Blume–Emery–Griffiths model on the layered tetragonal lattice, with J₁, J₂, J₄, K₁, h and D

The infinite layered tetragonal lattice consists of the integer points (x, y, z), with metric R² = 2x² + 2y² + 3z². Each site has a spin S = 0 or ±1, and H = Σ J SᵢSⱼ + Σ K Sᵢ²Sⱼ² + Σ D Sᵢ² − Σ h Sᵢ, counting each pair once, with couplings labelled by symmetry class.

class | R² | example | pairs per site
1 | 2 | (0,0,0) to (1,0,0) | 2
2 | 3 | (0,0,0) to (0,0,1) | 1
4 | 5 | (0,0,0) to (1,0,1) | 4

Bound the ground-state energy per site, E₀, for (J₁, J₂, J₄, K₁, h, D) = (3, 1, −1, 1, 11, 4), (12, 12, 6, 13, 1, 20), (6, 5, 3, 2, 33, 3) and (2, −2, 1, −1, 1, 2).

With spatial averages M = ⟨S⟩, Q = ⟨S²⟩, C = ⟨SᵢSⱼ⟩ and X = ⟨Sᵢ²Sⱼ²⟩, the energy per site is E = 2J₁C₁ + J₂C₂ + 4J₄C₄ + 2K₁X₁ − hM + DQ. An inequality that holds in every state of a small cluster can be averaged over all the cluster's symmetry images. That makes it a linear constraint on these moments in any configuration, periodic or not. Below, a, b, c, … are the values on a cluster's sites, in order, and brackets give the classes of their pairs. Each step adds a constraint that the last optimum violates, and minimizes E again. The steps were picked from a wider search, with the final certificate known.

For (3, 1, −1, 1, 11, 4), E = −11M + 4Q + 6C₁ + C₂ − 4C₄ + 2X₁. Term by term, E ≥ −22 at the moments (M, Q, C₁, C₂, C₄, X₁) = (1, 0, −1, −1, 1, 0).
On the site a (0,0,0), the integer N = a has ⟨N⟩ = M and ⟨N²⟩ = Q, so N(N−1) ≥ 0 gives L₁ = −M + Q ≥ 0. It was −1 at the last optimum; now linear programming gives E ≥ −18 at (1, 1, −1, −1, 1, 0).
On (0,0,0), (1,0,0) [in class 1], (a+b−1)(a+b−2) ≥ 0 gives L₂ = 1 − 3M + Q + C₁ ≥ 0. It was −2; now E ≥ −11 at (0, 0, −1, −1, 1, 0).
On the sites of L₂, (a+b)(a+b−1) ≥ 0 gives L₃ = −M + Q + C₁ ≥ 0. It was −1; now E ≥ −19/2 at (1/2, 1, −1/2, −1, 1, 0).
On (0,0,0), (0,0,1) [in class 2], (a+b)(a+b−1) ≥ 0 gives L₄ = −M + Q + C₂ ≥ 0. It was −1/2; now E ≥ −9 at (1/2, 1, −1/2, −1/2, 1, 0).
On the sites of L₂, −a² − b² + a²b² ≥ −1 in all 3² states, so L₅ = 1 − 2Q + X₁ ≥ 0. It was −1; now E ≥ −15/2 at (1/2, 1/2, 0, 0, 1, 0).
On (0,0,0), (1,0,1) [in class 4], (a−b)(a−b−1) ≥ 0 gives L₆ = Q − C₄ ≥ 0. It was −1/2; now E ≥ −7 at (1/2, 1, −1/2, −1/2, 1, 1).
On the sites of L₂, −a − b + a² + b² + ab − a²b² ≥ 0 in all 3² states, so L₇ = −2M + 2Q + C₁ − X₁ ≥ 0. It was −1/2; now E ≥ −11/2 at (1/2, 1/2, 0, 0, 1/2, 0).
The certificate is E + 11/2 = (1/2)L₂ + (5/2)L₃ + L₄ + 5L₅ + 4L₆ + 3L₇, in which no term is negative. From above, a search of periodic cells suggests S = +1 where x + y + z ≡ 0 mod 2; otherwise S = 0 (2-site cell). Per cell SᵢSⱼ sums to 0 over 4, 0 over 2 and 4 over 8 pairs, which matches the optimum, so E₀ = −11/2.
Relative to the ordering energy (a uniformly random configuration’s energy minus this one’s), 32/9 + 11/2 = 163/18, the gap went 182%, 138%, 61%, 44%, 39%, 22%, 17%, 0, and dropping one constraint reopens it to 11% (L₃), 11% (L₄), 39% (L₅), 22% (L₆) or 17% (L₇). Dropping just L₂ costs nothing. For general couplings the multipliers are (4J₄ + 4K₁ + h + D − 4J₁ − 2J₂)/2 on L₂, (4J₁ + 4J₄ + 4K₁ − h + D)/2 on L₃, J₂ on L₄, 2J₁ + J₂ − 4J₄ − 2K₁ − D on L₅, −4J₄ on L₆ and 2J₁ + J₂ − 4J₄ − 4K₁ − D on L₇. Varying h alone, the proof holds for 10 ≤ h ≤ 16. Below 10 the structure is beaten by S = −1 where x + y + z ≡ 0 mod 2; otherwise S = +1 (2-site cell), with moments (0, 1, −1, −1, 1, 1).

For (12, 12, 6, 13, 1, 20), E = −M + 20Q + 24C₁ + 12C₂ + 24C₄ + 26X₁. With L₁ to L₇, E ≥ −59 at (−1, 0, −1, −1, −1, 0).
On the sites of L₆, (a+b)(a+b+1) ≥ 0 gives L₈ = M + Q + C₄ ≥ 0. It was −2; now E ≥ −51/2 at (−1/2, 1/2, −1, −1, 0, 0).
On the sites of L₂, ab + a²b² ≥ 0 in all 3² states, so L₉ = C₁ + X₁ ≥ 0. It was −1; now E ≥ −29/2 at (1/2, 1/2, 0, 0, −1, 0).
On the sites of L₆, (a+b)(a+b−1) ≥ 0 gives L₁₀ = −M + Q + C₄ ≥ 0. It was −1; now E ≥ −14 at (0, 1, −1, −1, −1, 1).
On the right triangle a (0,0,0), b (1,0,0), c (0,0,1) [ab in class 1; ac in 2; bc in 4], (a+2b+2c)(a+2b+2c+1) ≥ 0 gives L₁₁ = 5M + 9Q + 4C₁ + 4C₂ + 8C₄ ≥ 0. It was −7; now E ≥ −167/34 at (3/34, 1/2, 0, −7/17, −7/17, 0).
On the sites of L₁₁, (a+2b+2c)(a+2b+2c−1) ≥ 0 gives L₁₂ = −5M + 9Q + 4C₁ + 4C₂ + 8C₄ ≥ 0. It was −15/17; now E ≥ −7/2 at (0, 1/2, 0, −1/2, −5/16, 0).
On the sites of L₁₁, 2c² + ab + 2ac + 2bc + a²b² ≥ 0 in all 3³ states, so L₁₃ = 2Q + C₁ + 2C₂ + 2C₄ + X₁ ≥ 0. It was −5/8; now E ≥ −2 at (0, 1/2, 0, 0, −1/2, 0).
The certificate is E + 2 = 2L₅ + (11/2)L₈ + 18L₉ + (13/2)L₁₀ + 6L₁₃. Take S = −1 at (0,0,0); S = +1 at (0,1,1); otherwise S = 0, with periods (1,1,0), (1,−1,0), (0,0,2) (4-site cell). Per cell SᵢSⱼ sums to 0 over 8, 0 over 4 and −8 over 16 pairs, which matches the optimum, so E₀ = −2.
Relative to the ordering energy, 224/9 + 2 = 242/9, the gap went 212%, 87%, 46%, 45%, 11%, 5.6%, 0, and dropping one constraint reopens it to 7.4% (L₅), 2.3% (L₈), 28% (L₉), 2.7% (L₁₀) or 5.6% (L₁₃). The simpler choice of S = 0 everywhere has moments (0, 0, 0, 0, 0, 0), so the certificate's nonzero term is L₅ = 1, and it lies 2·1 = 2 above the lower bound.

For (6, 5, 3, 2, 33, 3), E = −33M + 3Q + 12C₁ + 5C₂ + 12C₄ + 4X₁. With L₁ to L₁₃, E ≥ −274/15 at (7/15, 1, −1/15, −8/15, −8/15, 1).
On the sites of L₆, −a − b + ab ≥ −1 in all 3² states, so L₁₄ = 1 − 2M + C₄ ≥ 0. It was −7/15; now E ≥ −149/9 at (7/18, 11/18, −2/9, −2/9, −2/9, 2/9).
On the sites of L₁₁, −2a − 4b − 3c + 2b² + c² + 3ab + 2ac + 4bc + a²b² ≥ −2 in all 3³ states, so L₁₅ = 2 − 9M + 3Q + 3C₁ + 2C₂ + 4C₄ + X₁ ≥ 0. It was −13/9; now E ≥ −128/9 at (1/9, 1, −7/9, 2/9, −7/9, 1).
On the rectangle a (0,0,0), b (1,0,0), c (0,0,1), d (1,0,1) [ab, cd in 1; ac, bd in 2; ad, bc in 4], N = a+b+c+d has ⟨N⟩ = 4M and ⟨N²⟩ = 4Q + 4C₁ + 4C₂ + 4C₄, so N(N−1) ≥ 0 gives L₁₆ = −M + Q + C₁ + C₂ + C₄ ≥ 0. It was −4/9; now E ≥ −27/2 at (1/4, 3/4, −1/2, 1/2, −1/2, 1/2).
The certificate is E + 27/2 = (3/2)L₃ + (13/2)L₅ + 4L₇ + 4L₁₄ + (3/2)L₁₅ + 2L₁₆. Take S = −1 at (0,0,0); S = 0 at (0,0,1); otherwise S = +1, with periods (1,1,0), (1,−1,0), (0,0,2) (4-site cell). Per cell SᵢSⱼ sums to −4 over 8, 2 over 4 and −8 over 16 pairs, which matches the optimum, so E₀ = −27/2.
Relative to the ordering energy, 34/9 + 27/2 = 311/18, the gap went 28%, 18%, 4.2%, 0, and dropping one constraint reopens it to 16% (L₅), 12% (L₇), 4.8% (L₁₄), 8.7% (L₁₅) or 4.2% (L₁₆). Dropping just L₃ costs nothing. For general couplings the multipliers are (12J₁ − 10J₂ + 24J₄ + 4K₁ − 3h + D)/4 on L₃, (4J₁ + 2J₂ − 8J₄ − 4K₁ + h − 3D)/4 on L₅, (2J₂ − 8J₄ − 4K₁ + h − D)/2 on L₇, (4J₁ − 4J₂ + 16J₄ − 4K₁ − h − D)/2 on L₁₄, (2J₂ + 4K₁ + h + D − 4J₁ − 8J₄)/4 on L₁₅ and (4J₁ + 8J₄ − 4K₁ − h − D)/2 on L₁₆. Varying h alone, the proof holds for 27 ≤ h ≤ 35. Below 27 the structure is beaten by S = −1 where x + y ≡ 0 mod 2; otherwise S = +1 (2-site cell), with moments (0, 1, −1, 1, −1, 1).

For (2, −2, 1, −1, 1, 2), E = −M + 2Q + 4C₁ − 2C₂ + 4C₄ − 2X₁. With L₁ to L₁₆, E ≥ −10 at (0, 1, −1, 1, −1, 1).
The certificate is E + 10 = (3/2)L₃ + (1/2)L₈ + (5/2)(1 + C₁) + 2(1 − C₂) + (7/2)(1 + C₄) + 2(1 − X₁). Take S = −1 where x + y ≡ 0 mod 2; otherwise S = +1 (2-site cell). Per cell SᵢSⱼ sums to −4 over 4, 2 over 2 and −8 over 8 pairs, which matches the optimum, so E₀ = −10.
Relative to the ordering energy, 4/9 + 10 = 94/9, dropping one constraint reopens the gap to 0.68% (L₈). Dropping just L₃ costs nothing. As M = −(1/2)L₃ + (1/2)L₈ + (1/2)(1 + C₁) − (1/2)(1 + C₄), any configuration within ε of E₀ has −(1/3)ε ≤ M ≤ ε.

The searches whose results were kept took 0.5 s.